Bounds on the charge gap of an acyclic C₁₄H₁₆ non-Kekulé diradical in the Hubbard model

The molecule is C₁₄H₁₆, with the SMILES [CH2]C(=C)C=CC([CH2])=C(C=C)C(=C)C=C. Its 14 carbons, numbered in that order, have one π orbital each, and the 13 bonds are 1–2–3, 4–5–6–7, 8–9–10, 11–12, 13–14, 2–4, 6–8, 8–11 and 11–13. The Hamiltonian is H = −t Σ hᵢⱼ + U Σ nᵢ↑nᵢ↓, where hᵢⱼ = Σσ (c†ᵢσ cⱼσ + h.c.) hops along a bond. Here t = 1 and U = 8, so energies are in units of t.

E(N) is the lowest energy of this finite lattice model with N π electrons and any spin. We bound Δ = E(15) + E(13) − 2E(14), the model's ionization energy less its electron affinity.

Bounds are rounded outwards (lower ones down, upper ones up). Differences and percentages come from the printed numbers.

The Hückel levels are ±2.2375, ±1.8757, ±1.5128, ±1.1900, ±0.6900, ±0.5425 and 0 (twice), so 14 free electrons leave an open shell, with two in the two orbitals at 0. The graph is bipartite, so particle–hole symmetry gives E(15) = E(13) + 8.

energy | N = 13 | N = 14 | N = 15 | second difference
free electrons | −16.0970 | −16.0970 | −16.0970 | 0.0000
least interaction energy | 0 | 0 | 8 | 8
best determinant found (upper bounds) | −4.242 | −3.187 | 3.758 | 5.890
matrix-product state (upper bounds) | −5.899 | −4.222 | 2.101 | 4.646

To prove Δ > 0, lower bounds on E(13) and E(15) must add up to more than 2×(−4.222) = −8.444. For each N we minimize ⟨H⟩ over moments for which ⟨A†B⟩ is a positive semidefinite matrix and ⟨A†(Σnᵢ − N)⟩ = 0, averaging over the symmetry (1↔3), and verify the dual solution in interval arithmetic. For N = 13 and 15 every multiplet has a member with total Sᶻ = ½, so that is fixed too. Rung 0 draws A and B from 1, cᵢσ, nᵢ, nᵢ↑nᵢ↓, cᵢ↑cᵢ↓ and the spins Sᵢ, and each later rung adds a family, all together with adjoints, spin-rotated images and i ↔ j.

rung | added | most moments | seconds | E(13) ≥ | E(14) ≥ | E(15) ≥ | Δ ≥ | Δ ≤
0 | – | 1063 | 2.9 | −16.098 | −16.098 | −8.098 | −15.752 | 28.398
1 | nᵢ↓cᵢ↑ on the 14 atoms | 1535 | 4.4 | −7.808 | −5.532 | 0.192 | 0.828 | 7.266
2 | Sᶻᵢcⱼ↑ + S⁻ᵢcⱼ↓ on the 13 bonds | 3148 | 26 | −6.854 | −4.775 | 1.146 | 2.736 | 5.752

Rung 1 is the first to prove Δ > 0. By the last, 14 electrons are favoured over both 13 and 15 for every chemical potential between −4.222 + 6.854 = 2.632 and 1.146 + 4.222 = 5.368. Rung 2 shows that the determinants' 5.890 is too high. The last brackets on the three energies are 0.955, 0.553 and 0.955 wide, which makes that on Δ 3.016 wide, or 65% of the trial states' |Δ|.

Rung 1 gives these bounds when it is told less about the sector.

rung 1 with | E(13) ≥ | E(14) ≥ | E(15) ≥ | Δ ≥ | Δ ≤
no condition on Sᶻ | −7.826 | −5.532 | 0.174 | 0.792 | 7.266
only ⟨Σnᵢ⟩ = N | −7.826 | −5.532 | 0.174 | 0.792 | 7.266

These are some of the last rung's uncertified moments, with the symmetry-averaged trial states' in brackets.

moment | N = 13 | N = 14 | N = 15
⟨n₁⟩ | 0.957 (0.996) | 1.000 (1.000) | 1.043 (1.004)
⟨n₂⟩ | 0.899 (0.988) | 1.000 (1.000) | 1.101 (1.012)
⟨n₄⟩ | 0.910 (0.967) | 1.000 (1.000) | 1.090 (1.033)
⟨n₅⟩ | 0.909 (0.948) | 1.000 (1.000) | 1.091 (1.052)
⟨n₆⟩ | 0.884 (0.844) | 1.000 (1.000) | 1.116 (1.156)
⟨n₇⟩ | 0.956 (0.933) | 1.000 (1.000) | 1.044 (1.067)
⟨n₈⟩ | 0.868 (0.744) | 1.000 (1.000) | 1.132 (1.256)
Σ⟨nᵢ↑nᵢ↓⟩ | 0.385 (0.404) | 0.497 (0.471) | 1.385 (1.404)

For other values of U rung 2 gives:

U | E(13) | E(14) | E(15) | Δ ≥ | trial Δ | Δ ≤
1 | [−13.594, −13.457] | [−13.243, −13.091] | [−12.594, −12.457] | −0.006 | 0.268 | 0.572
2 | [−11.722, −11.377] | [−10.988, −10.678] | [−9.722, −9.377] | −0.088 | 0.602 | 1.222
4 | [−9.261, −8.559] | [−7.889, −7.352] | [−5.261, −4.559] | 0.182 | 1.586 | 2.660
16 | [−5.126, −4.153] | [−2.556, −2.201] | [10.874, 11.847] | 10.150 | 12.096 | 12.806